The monomer–dimer gas on the bilayer triangular lattice

The infinite bilayer triangular lattice has sites A and B in each cell (r₁,r₂). The bonds are A–A(1,0), A–A(0,1), A–A(1,−1), A–B, B–B(1,0), B–B(0,1), B–B(1,−1) and their translates, where a bare letter means cell 0. Dimers cover bonds, no two sharing a site, with activity z = 1. Bound the pressure p = lim (ln Z)/N per site.

Bounds are rounded outwards (lower ones down, upper ones up). Gaps and percentages come from the printed numbers.

By Heilmann–Lieb the matching polynomial's roots are real, with squares x ≤ 4(7 − 1) = 24. So p is the mean of g(x) = ½ ln(1 + x), whose derivatives alternate in sign. By Godsil, ⟨xᵏ⟩ counts closed walks of length 2k on the tree of self-avoiding paths.

From any site, the paths of 1, 2, … steps number 7, 42, 240, 1344, 7440, and the closed walks of 2, 4, … steps 7, 7² + 7×6 = 91, 7³ + 2×7×42 + 7×6² + 240 = 1423, then 24343 and 439147.
With four rings of 3 bonds per cell, the mean first departs from that on the tree of all non-reversing paths at k = 3: 1435 − 6×4/2 = 1423.

For k = 0, 1, …, the moments mₖ = ⟨xᵏ⟩ begin 1, 7, 91, 1423, 24343, 439147, 8204821, 157149307. The means of (24 − x)xᵏ begin 17, 77, 761, 9809, 145085, 2334707.

A Gauss, Radau or Lobatto rule replaces the spectrum by a few weighted nodes with the same moments up to order K, fixing none, one or both ends of x's range as nodes. The others are the roots of a polynomial that is orthogonal under the weight which vanishes at those ends. The rule integrates a Hermite interpolant of g, whose remainder has one sign, so rules with a node at 0 give lower bounds and the others upper bounds.
K = 1: Lobatto gives (17/24) g(0) + (7/24) g(24), so p ≥ 0.469.
   Gauss gives g(7), so p ≤ 1.040.
K = 2: Radau gives (6/13) g(0) + (7/13) g(13), so p ≥ 0.710.
   Radau gives (289/331) g(77/17) + (42/331) g(24) ≈ 0.747 + 0.204, so p ≤ 0.951.
K = 3: Lobatto gives (292/761) g(0) + 0.551897 g(761/77) + (70/1087) g(24) ≈ 0 + 0.6587 + 0.1036, so p ≥ 0.762.
   Gauss, from the roots of 7x² − 131x + 280, gives 0.6709 g(2.461) + 0.3291 g(16.25) ≈ 0.4165 + 0.4686, so p ≤ 0.886.
K = 4: Radau, from the roots of 140x² − 3409x + 15857, gives 0.2985 g(0) + 0.4810 g(6.262) + 0.2205 g(18.09) ≈ 0 + 0.4768 + 0.3251, so p ≥ 0.801.
   Radau, from the roots of 584x² − 9013x + 14681, gives 0.59228 g(1.8508) + 0.37259 g(13.582) + 0.03513 g(24) ≈ 0.31024 + 0.49923 + 0.05654, so p ≤ 0.867.
K = 5: Lobatto, from the roots of 14681x² − 308908x + 1182767, gives 0.2640 g(0) + 0.4502 g(5.032) + 0.2660 g(16.01) + 0.01984 g(24) ≈ 0 + 0.4045 + 0.3769 + 0.0319, so p ≥ 0.813.
   Gauss, from the roots of 263x³ − 7876x² + 57335x − 58878, gives 0.48791 g(1.2244) + 0.3544 g(9.523) + 0.15770 g(19.199) ≈ 0.19504 + 0.41705 + 0.23699, so p ≤ 0.850.
K = 6: Radau, from the roots of 176634x³ − 6271628x² + 62418841x − 150769907, gives 0.2202 g(0) + 0.3915 g(3.563) + 0.2698 g(12.03) + 0.1185 g(19.91) ≈ 0 + 0.297 + 0.346 + 0.180, so p ≥ 0.823.
   Radau, from the roots of 1248894x³ − 33303952x² + 209043203x − 176612965, gives 0.4433 g(0.9974) + 0.34725 g(8.0441) + 0.1981 g(17.63) + 0.01136 g(24) ≈ 0.1533 + 0.3823 + 0.2897 + 0.0183, so p ≤ 0.844.

Gaps are relative to the last row's midpoint, p ≈ 0.833, and K = 9 is skipped.
K | p ≥ | p ≤ | gap/p
6 | 0.823 | 0.844 | 2.5%
7 | 0.826 | 0.839 | 1.6%
8 | 0.8299 | 0.8368 | 0.83%
10 | 0.8319 | 0.8344 | 0.30%
These rules and 10 exact moments took 2 s. The Mayer series begins 7/2 − 91/4 + 1423/6 − 24343/8 ≈ −2825, with growing terms. Over a range of z, K = 8 gives:
z | p ≥ | p ≤
1/4 | 0.41827 | 0.41845
1/2 | 0.6068 | 0.6083
1 | 0.8299 | 0.8368
2 | 1.078 | 1.100
4 | 1.343 | 1.393
10 | 1.708 | 1.812

The covered share of the sites is ρ = ⟨zx/(1 + zx)⟩. Its derivatives in x alternate too, and the rules without the top node are Padé approximants. These are the first few.
ρ ≤ 7z/(1 + 7z) = 0.8750
ρ ≥ 7z/(1 + 13z) = 0.5000
ρ ≤ (49z + 280z²)/(7 + 131z + 280z²) ≤ 0.7871
ρ ≥ (980z + 11123z²)/(140 + 3409z + 15857z²) ≥ 0.6236
ρ ≤ (1841z + 31199z² + 58878z³)/(263 + 7876z + 57335z² + 58878z³) ≤ 0.7392
K = 10 gives 0.692 ≤ ρ ≤ 0.704. The Bethe approximation, which ignores rings, gives p ≈ 0.8352, and that lies 0.096% of p above the upper bound. As z → ∞, the upper rule for ½⟨ln x⟩ puts the entropy of close-packed dimers at most 0.6072 per site, where the Brègman–Kahn–Lovász bound ln(7!)/14 is 0.6090.